The spin of three strongly repelling electrons on a seven-site cluster with 14 bonds

The seven sites have one orbital each, and the 14 bonds are 1–2–…–7, 1–3, 1–4, 1–6, 1–7, 2–4, 2–5, 2–6 and 4–6. The Hamiltonian is H = −t Σ hᵢⱼ + U Σ nᵢ↑nᵢ↓, where hᵢⱼ = Σσ (c†ᵢσ cⱼσ + h.c.) hops along a bond. Here t = −1, so energies are in units of |t|.

This finite Hubbard model holds three electrons, and E(S) is its lowest energy with total spin S. Which spin does the ground state have at large U, and from which U on can that be proved?

Each U that suffices for the proof is rounded up, as are bounds marked ≤, and any U up to which a trial state wins is rounded down. Ratios and percentages come from the printed numbers.

The one-electron levels are −1.84982, −1.61803, −1.24600, −1, 0.61803, 0.80982 and 4.28600. The fully polarized state fills the lowest three, for an energy of −4.7139 at any U. Let T be the hopping, P project on states with no doubly occupied site, and Q = 1 − P. At U = ∞ only PTP is left.

S | multiplets in P | in Q | lowest of T | lowest of PTP
1/2 | 70 | 42 | −5.3177 | −4.5909
3/2 | 35 | 0 | −4.7139 | −4.7139

The quartet wins at U = ∞, and since that state feels no repulsion, its energy E* ≈ −4.7139 is an upper bound at every U. For another spin, let γ be the height of PTP above E*, and κ the depth of T below E*, so that Q(H − E*)Q ≥ U − κ. With B = QTP, the Schur complement shows that this spin lies above E* once U > κ + ‖B(PTP − E*)⁻¹B†‖, and more crudely once U > κ + ‖B‖²/γ. For S = 1/2 the crude value is about 0.6038 + 19.64/0.1230. Keeping all of QHQ gives the exact U at which the spin passes E*. Each value is rounded up and verified (0.01 s in all), and covers every larger U.

S | κ | γ | ‖B‖² | U that suffices: crude | with the resolvent | with all of QHQ
1/2 | 0.6038 | 0.1230 | 19.64 | 161 | 14.2 | 10.5

So the ground state is a quartet for every U ≥ 10.5. The crude test asks for 15 times that, and the resolvent for 1.35 times. Trial states show where full polarization fails. Moving the top electron to the lowest orbital with its spin reversed gains 0.6038, and costs U times the double occupancy Σ⟨nᵢ↑⟩⟨nᵢ↓⟩ = 2×0.481×0.119 + 2×0.213×0.213 + 2×0.236×0.098 + 0.140×0.140 ≈ 0.271. A Gutzwiller factor g on the doubly occupied amplitudes trades one for the other.

g | ⟨T⟩ − E* ≤ | double occupancy ≤ | beats E* for U <
1 | −0.6038 | 0.27133 | 2.22
0.7 | −0.5094 | 0.15431 | 3.30
0.5 | −0.3202 | 0.08517 | 3.75
0.3 | −0.0159 | 0.03243 | 0.49
0.2 | 0.1781 | 0.01468 | never

The best state with one reversed spin beats E* up to U = 10.4. The threshold for full polarization therefore lies between 10.4 and 10.5. The table's best Gutzwiller state gets to 36% of the latter. Uncertified values of E(S) − E*, for the spins that depend on U, are:

U | S = 1/2
0.5 | −0.485
1 | −0.394
2 | −0.269
5 | −0.099
10 | −0.005
20 | 0.054
50 | 0.094

Other electron numbers N < 7 go the same way.

N | E* | other S | κ | γ | ‖B‖² | U with the resolvent | with all of QHQ
2 | −3.4679 (S = 1) | 0 | 0.2317 | 0.0700 | 17.82 | 9.78 | 6.08
4 | −5.7139 (S = 2) | 0 | 1.2218 | 0.6369 | 24.51 | 8.01 | 4.02
4 | the same | 1 | 0.8498 | 0.4370 | 20.67 | 8.89 | 5.03
5 | −5.1566 (S = 1/2) | 3/2 | 2.4071 | 0.0455 | 20.05 | 95.7 | 91.5
5 | the same | 5/2 | −0.0608 | 0.0608 | 0.00 | 0 | 0
6 | −4.2860 (S = 3) | 0 | 5.1417 | 0.7314 | 27.22 | 23.6 | 17
6 | the same | 1 | 4.8957 | 0.3575 | 24.11 | 31.1 | 24.9
6 | the same | 2 | 2.6596 | 0.0880 | 17.54 | 48.7 | 44.8